Cutting planes from counting electrons and coupling spins: the valence electrons of AlB⁺ at 2.70 Å

AlB⁺, with its nuclei 2.70 Å apart along z. We keep 5 electrons in 8 delocalized ROHF/cc-pVDZ orbitals of the quartet, named by their main parts, and freeze the other 12. Filled in the mean field: 1 = s(Al). Half filled: 2 = sp(B) + σ(Al–B), 3 = sp(B) − σ(Al–B), 4 = p(B). Empty: 5 = p(Al) + p′(B), 6 = p′(Al), 7 = p(Al) − p′(B), 8 = σ*(Al–B).

H = Σ h_pq E_pq + ½ Σ (pq|rs)(E_pq E_rs − δ_qr E_ps), where E_pq = a_p†a_q + b_p†b_q, and a and b annihilate up and down electrons. Our bounds are for this finite model, defined by these rounded integrals, with h_pq = h_qp, (pq|rs) = (qp|rs) = (rs|pq) and all others zero. Repulsion integrals under 12 were replaced by their mean field. All energies are in millihartree.
h11 = −1677, h22 = −1897, h33 = −1669, h44 = −1695, h55 = −1364, h66 = −1307, h77 = −1630, h88 = −1367, h12 = −168, h13 = 124, h18 = −48, h23 = 19, h28 = 120, h38 = −87, h46 = 35, h57 = 150
(11|11) = 352, (11|22) = 239, (11|33) = 236, (11|44) = 214, (11|55) = 300, (11|66) = 311, (11|77) = 222, (11|88) = 307, (22|22) = 422, (22|33) = 395, (22|44) = 426, (22|55) = 223, (22|66) = 205, (22|77) = 404, (22|88) = 279, (33|33) = 408, (33|44) = 388, (33|55) = 217, (33|66) = 202, (33|77) = 374, (33|88) = 271, (44|44) = 465, (44|55) = 204, (44|66) = 189, (44|77) = 399, (44|88) = 259, (55|55) = 285, (55|66) = 263, (55|77) = 220, (55|88) = 262, (66|66) = 308, (66|77) = 192, (66|88) = 265, (77|77) = 423, (77|88) = 259, (88|88) = 304
(12|12) = 37, (13|13) = 31, (15|15) = 57, (16|16) = 60, (18|18) = 49, (23|23) = 84, (24|24) = 86, (25|25) = 14, (27|27) = 74, (28|28) = 39, (34|34) = 23, (37|37) = 22, (38|38) = 55, (46|46) = 14, (47|47) = 21, (56|56) = 15, (57|57) = 48, (58|58) = 14, (68|68) = 15
(11|12) = −23, (11|18) = 24, (11|23) = −53, (11|38) = −38, (11|46) = 17, (11|57) = 35, (22|12) = 65, (22|13) = −43, (22|23) = 19, (22|28) = −65, (22|38) = 77, (22|46) = −40, (22|57) = −73, (33|12) = 54, (33|13) = −38, (33|23) = 43, (33|28) = −41, (33|38) = 76, (33|46) = −34, (33|57) = −62, (44|12) = 72, (44|13) = −45, (44|23) = 34, (44|28) = −69, (44|38) = 82, (44|46) = −50, (44|57) = −79, (55|12) = −17, (55|18) = 18, (55|23) = −34, (55|38) = −23, (55|57) = 30, (66|12) = −28, (66|18) = 16, (66|23) = −38, (66|38) = −34, (66|46) = 19, (66|57) = 33, (77|12) = 60, (77|13) = −36, (77|23) = 34, (77|28) = −60, (77|38) = 73, (77|46) = −38, (77|57) = −81, (88|13) = −15, (88|23) = −39, (88|28) = −18
(12|13) = −29, (12|28) = −30, (12|38) = 35, (12|46) = −15, (12|57) = −35, (13|18) = −22, (13|23) = 12, (13|28) = 25, (13|38) = −19, (13|57) = 20, (14|16) = 12, (14|24) = 23, (15|17) = 17, (15|27) = −22, (16|26) = −19, (17|25) = −12, (17|27) = 12, (23|28) = 17, (23|38) = 28, (23|46) = −17, (23|57) = −24, (24|26) = −16, (24|34) = 14, (24|48) = −18, (25|27) = −22, (27|37) = 16, (27|78) = −17, (28|38) = −30, (28|57) = 25, (38|46) = −21, (38|57) = −40, (46|57) = 19

How far can a lower bound on the energy E of the lowest quartet be raised by linear inequalities that can be derived by hand, with no new matrix conditions? The variational 2-RDM (two-electron reduced density matrix) lower bound, or bootstrap, is a semidefinite program. Its unknowns are the one- and two-body moments (expectation values), and it minimizes ⟨H⟩ under conditions that the true state meets. The moments that it finds, the minimizer, need not be those of any state. They can be taken real, and averaged over spin rotations and the changes of orbitals' signs that leave H unchanged. For an open shell, averaging over rotations makes the program smaller but the bound weaker. We start with the sum rules ⟨N⟩ = 5, ⟨E_pq N⟩ = 5⟨E_pq⟩ and ⟨S²⟩ = 15/4, and with ⟨O†O⟩ ≥ 0 for every O that removes two electrons (the P condition), adds two (Q) or moves one (G). At each step we try several further conditions, and keep the cheapest that gains at least half as much as the best.

For orbital 1, say, n1 = E11, q1 = n1 − 1, S1 is its spin, and s1 projects on single occupation. A configuration lists the number of electrons in each orbital. The upper bound comes from a truncated configuration-interaction (CI) trial state, here CISD (up to two electrons moved from 21110000), at −5975.283. Its main configurations, with their weights rounded down, are 21110000 83.1%, 12100100 3.8%, 12110000 3.5%, 12010001 2.5%, 11110001 1.6%, 21100100 0.97%. We build several such states with the help of full CI, which is affordable here, and pick one with a small error. Full CI also guides the search, by showing how much is left to gain. Numbers are computed in floating point unless they are called proved. Proved bounds are rounded outwards. Unproved energies and gains can be off by 1 in their last digit, as we round them so that they add up. Working uses the printed numbers, an expectation value given without working uses the unrounded moments, and a 0 may be a small number rounded.

Step 1. P, Q and G give −6031.442, which leaves a gap of 56.159. We show a few of the moments, rounded, in units of 10⁻³. We mostly pick ones that differ a lot from the trial state's, or that a test below depends on.
moment | meaning | trial state | minimizer
s2 | orbital 2 singly occupied | 890 | 203
s4 | p(B) singly occupied | 948 | 405
S2·S4 | spin correlation of orbital 2 and p(B) | 218 | 96
S2·S5 | spin correlation of orbital 2 and orbital 5 | 0 | 83
S4·S5 | spin correlation of p(B) and orbital 5 | 0 | 70
E75 | an electron from orbital 5 to orbital 7 | 4 | −218
E42² | a pair from orbital 2 to p(B) | −16 | −251
Against the trial state, the minimizer changes the terms of H that move no electrons by +72.61. Among the others, it saves most on moving an electron from orbital 5 to orbital 7 (−23.03), then a pair from orbital 2 to p(B) (−20.20), then a pair from orbital 2 to orbital 7 (−16.45).

To find the numbered tests, we scan thousands of simple inequalities at the minimizer, and pick a few that it breaks, favouring short ones with a large estimated gain. For contrast, we sometimes add one that it meets.

(1) Let T = S4 + S6, the spin of p(B) and p′(Al), and R = S − T. They must couple to spin 3/2, so T·S = ½(S² + T² − R²) is 0 if T² = 0, and otherwise has these ranges: T² = ¾, −¾ to 5/4; T² = 2, −3/2 to 5/2. So 5 T² − 3 T·S ≥ 0.
⟨T²⟩ = ⟨¾ s4 + ¾ s6 + 2 S4·S6⟩ = ¾(405) + ¾(124) + 2(−5) ≈ 387
⟨T·R⟩ = ⟨S1·S4 + S2·S4 + S3·S4 + S4·S5 + S4·S7 + S4·S8 + S1·S6 + S2·S6 + S3·S6 + S5·S6 + S6·S7 + S6·S8⟩ = 74 + 96 + 90 + 70 + 24 + 10 + 29 + 30 + 34 + 16 + 25 + 2 = 500
With T·S = T² + T·R, ⟨5 T² − 3 T·S⟩ = ⟨2 T² − 3 T·R⟩ = 2(387) − 3(500) = −726, which is impossible. The trial state gives 3.7.

(2) The spin of p(B) can couple to orbital 2 only while that holds one electron, and S2·S4 is −¾ in a singlet and ¼ in a triplet. So S2·S4 ≤ ¼ s2.
⟨¼ s2 − S2·S4⟩ = ¼(203) − 96 ≈ −45, which is impossible. The trial state gives 4.5.

(3) While orbital 2 holds one electron, the other orbitals have spin 1 or 2, to make 3/2 in all. Then S2·S = ½(S² + S2² − (S − S2)²) is 5/4 or −¾. So S2·S ≤ (5/4) s2.
⟨S2·S⟩ = ⟨¾ s2 + S1·S2 + S2·S3 + S2·S4 + S2·S5 + S2·S6 + S2·S7 + S2·S8⟩ = ¾(203) + 60 + 91 + 96 + 83 + 30 + 45 + 1 ≈ 558
⟨(5/4) s2 − S2·S⟩ = (5/4)(203) − 558 ≈ −304, which is impossible. The trial state gives 16.

(4) The spin of σ*(Al–B) can't pair fully with s(Al) and orbital 3 at once. They have spin j ≤ 1, and its product with a spin ½ is at least −(j + 1)/2. So S8·(S1 + S3) ≥ −s8.
⟨s8 + S1·S8 + S3·S8⟩ = 33 + 2 + (−8) = 27, so it holds. The trial state gives 65.

A condition's cost is its number of Lagrange multipliers: one for an equation or inequality, and r(r + 1)/2 for each spin block with r rows, which makes 6304 for P, Q and G. Its gain is the rise in the bound when we add it and solve again.
condition | cost | gain
(1) alone | 1 | 10.286
(2) alone | 1 | 1.211
(3) alone | 1 | 8.562
(1), (2) and (3) | 3 | 13.461
(3) for every choice of orbitals | 8 | 19.555
(1) for every choice of orbitals | 28 | 21.223
(2) for every choice of orbitals | 56 | 1.705
(4) for every choice of orbitals | 168 | 0.000
We keep (1), (2) and (3), and the gap falls to 42.698.

Step 2.
moment | meaning | trial state | minimizer
s3 | orbital 3 singly occupied | 962 | 683
s4 | p(B) singly occupied | 948 | 550
S1·S3 | spin correlation of s(Al) and orbital 3 | 19 | 74
S3·S5 | spin correlation of orbital 3 and orbital 5 | 0 | 56
E75 | an electron from orbital 5 to orbital 7 | 4 | −203

(5) Let T = S5 + S7, the spin of orbitals 5 and 7, and R = S − T. They must couple to spin 3/2, so T·S = ½(S² + T² − R²) is 0 if T² = 0, and otherwise has these ranges: T² = ¾, −¾ to 5/4; T² = 2, −3/2 to 5/2. So 5 T² − 3 T·S ≥ 0.
⟨T²⟩ = ⟨¾ s5 + ¾ s7 + 2 S5·S7⟩ = ¾(243) + ¾(192) + 2(−12) ≈ 302
⟨T·R⟩ = ⟨S1·S5 + S2·S5 + S3·S5 + S4·S5 + S5·S6 + S5·S8 + S1·S7 + S2·S7 + S3·S7 + S4·S7 + S6·S7 + S7·S8⟩ = 45 + 54 + 56 + 32 + 17 + 5 + 37 + 47 + 45 + 16 + 28 + 7 = 389
With T·S = T² + T·R, ⟨5 T² − 3 T·S⟩ = ⟨2 T² − 3 T·R⟩ = 2(302) − 3(389) = −563, which is impossible. The trial state gives 1.1.

(6) The spin of orbital 3 can couple to s(Al) only while that holds one electron. So S1·S3 ≤ ¼ s1.
⟨¼ s1 − S1·S3⟩ = ¼(252) − 74 = −11, which is impossible. The trial state gives 12.6. Mixing in 11/23.6 ≈ 47% of the trial state would repair it, so alone it can close at most that much of the gap.

(7) While orbital 3 holds one electron, the other orbitals have spin 1 or 2, to make 3/2 in all. Then S3·S = ½(S² + S3² − (S − S3)²) is 5/4 or −¾. So S3·S ≤ (5/4) s3.
⟨S3·S⟩ = ⟨¾ s3 + S1·S3 + S2·S3 + S3·S4 + S3·S5 + S3·S6 + S3·S7 + S3·S8⟩ = ¾(683) + 74 + 119 + 109 + 56 + 37 + 45 + (−5) ≈ 947
⟨(5/4) s3 − S3·S⟩ = (5/4)(683) − 947 ≈ −93, which is impossible. The trial state gives 3.

condition | cost | gain
(5) alone | 1 | 5.596
(6) alone | 1 | 0.106
(7) alone | 1 | 1.720
(7) for every choice of orbitals | 8 | 7.169
(5) for every choice of orbitals | 28 | 8.040
(6) for every choice of orbitals | 56 | 0.106
(4) for every choice of orbitals | 168 | 0.000
We keep (5) alone, and the gap falls to 37.102.

Step 3.
moment | meaning | trial state | minimizer
q4 | excess electrons in p(B) | −48 | −453
s3 | orbital 3 singly occupied | 962 | 678
s4 | p(B) singly occupied | 948 | 503
S1·S3 | spin correlation of s(Al) and orbital 3 | 19 | 70
E75 | an electron from orbital 5 to orbital 7 | 4 | −203

(8) Let T = S3 + S8, the spin of orbital 3 and σ*(Al–B), and R = S − T. They must couple to spin 3/2, so T·S = ½(S² + T² − R²) is 0 if T² = 0, and otherwise has these ranges: T² = ¾, −¾ to 5/4; T² = 2, −3/2 to 5/2. So 5 T² − 3 T·S ≥ 0.
⟨T²⟩ = ⟨¾ s3 + ¾ s8 + 2 S3·S8⟩ = ¾(678) + ¾(48) + 2(−4) = 536.5
⟨T·R⟩ = ⟨S1·S3 + S2·S3 + S3·S4 + S3·S5 + S3·S6 + S3·S7 + S1·S8 + S2·S8 + S4·S8 + S5·S8 + S6·S8 + S7·S8⟩ = 70 + 129 + 120 + 53 + 31 + 36 + 5 + (−10) + 3 + 8 + 3 + 4 = 452
With T·S = T² + T·R, ⟨5 T² − 3 T·S⟩ = ⟨2 T² − 3 T·R⟩ = 2(536.5) − 3(452) = −283, which is impossible. The trial state gives 39.

(9) While s(Al) holds one electron, the other orbitals have spin 1 or 2, to make 3/2 in all. Then S1·S = ½(S² + S1² − (S − S1)²) is 5/4 or −¾. So S1·S ≤ (5/4) s1.
⟨S1·S⟩ = ⟨¾ s1 + S1·S2 + S1·S3 + S1·S4 + S1·S5 + S1·S6 + S1·S7 + S1·S8⟩ = ¾(277) + 30 + 70 + 55 + 44 + 23 + 24 + 5 ≈ 459
⟨(5/4) s1 − S1·S⟩ = (5/4)(277) − 459 ≈ −113, which is impossible. The trial state gives 10.7.

condition | cost | gain
(8) alone | 1 | 1.470
(9) alone | 1 | 1.462
(7) alone | 1 | 2.030
(8) and (9) | 2 | 2.717
(9) for every choice of orbitals | 8 | 3.985
(7) for every choice of orbitals | 8 | 3.985
(8) for every choice of orbitals | 28 | 2.444
We keep (7) alone, and the gap falls to 35.072.

Step 4.
moment | meaning | trial state | minimizer
q4 | excess electrons in p(B) | −48 | −471
s4 | p(B) singly occupied | 948 | 486
S2·S7 | spin correlation of orbital 2 and orbital 7 | 0 | 45
S3·S7 | spin correlation of orbital 3 and orbital 7 | 0 | 34
E75 | an electron from orbital 5 to orbital 7 | 4 | −171
Against the trial state, the minimizer changes the terms of H that move no electrons by +82.52. Among the others, it saves most on moving an electron from orbital 5 to orbital 7 (−22.45), then an electron from s(Al) to orbital 2 (−12.27), then a pair from orbital 2 to p(B) (−11.92).

(10) While orbital 7 holds one electron, the other orbitals have spin 1 or 2, to make 3/2 in all. Then S7·S = ½(S² + S7² − (S − S7)²) is 5/4 or −¾. So S7·S ≤ (5/4) s7.
⟨S7·S⟩ = ⟨¾ s7 + S1·S7 + S2·S7 + S3·S7 + S4·S7 + S5·S7 + S6·S7 + S7·S8⟩ = ¾(220) + 33 + 45 + 34 + 14 + 18 + 8 + 7 = 324
⟨(5/4) s7 − S7·S⟩ = (5/4)(220) − 324 = −49, which is impossible. The trial state gives 2.9.

condition | cost | gain
(10) alone | 1 | 0.484
(8) and (9) | 2 | 1.276
(10) for every choice of orbitals | 8 | 1.955
(9) for every choice of orbitals | 8 | 1.955
We keep (8) and (9), and the gap falls to 33.796.

One more scan finds no promising inequality that differs much from the earlier tests, so we stop.

Erdahl's T1 condition is ⟨O†O + OO†⟩ ≥ 0 for any sum O of products of three annihilators. The three-body terms cancel. T2 is like T1, but for products of a creator followed by two annihilators. T2′ extends T2 by letting each of its two squares add its own single annihilators, on any of the same orbitals, to O.
These four additions cost 7, and close 40% of the gap. Leaving out each addition in turn would lose 8.950, 5.174, 0.589 and 1.276. For comparison, P, Q and G would leave 48.194 with all of T1 at a cost of 15792, or 30.201 with all of T2′ at a cost of 164856. On top of all of T2′, our inequalities would still gain 13.137, so it doesn't imply them all.

For the member of the multiplet with Sz = S, which S₊ annihilates, instead of the average over rotations, P, Q and G alone would cost 18200 and leave an energy gap of 8.802.

For the conditions that we kept, the Lagrange multipliers write H as a constant plus terms with nonnegative expectation values (a sum-of-squares certificate, too long to print). Rounding them and the trial state, checking in exact arithmetic and rounding the result outwards proves −6009.079 ≤ E ≤ −5975.282.
Evaluating the certificate in the trial state shows where the remaining gap is, rounded so as to add up: 11.865 in P, 1.193 in Q, 19.906 in G, 0.414 in (1), (2) and (3), 0.018 in (5), 0.100 in (7) and 0.300 in (8) and (9). Full CI gives −5977.481, so 2.198 of the gap is the trial state's own error.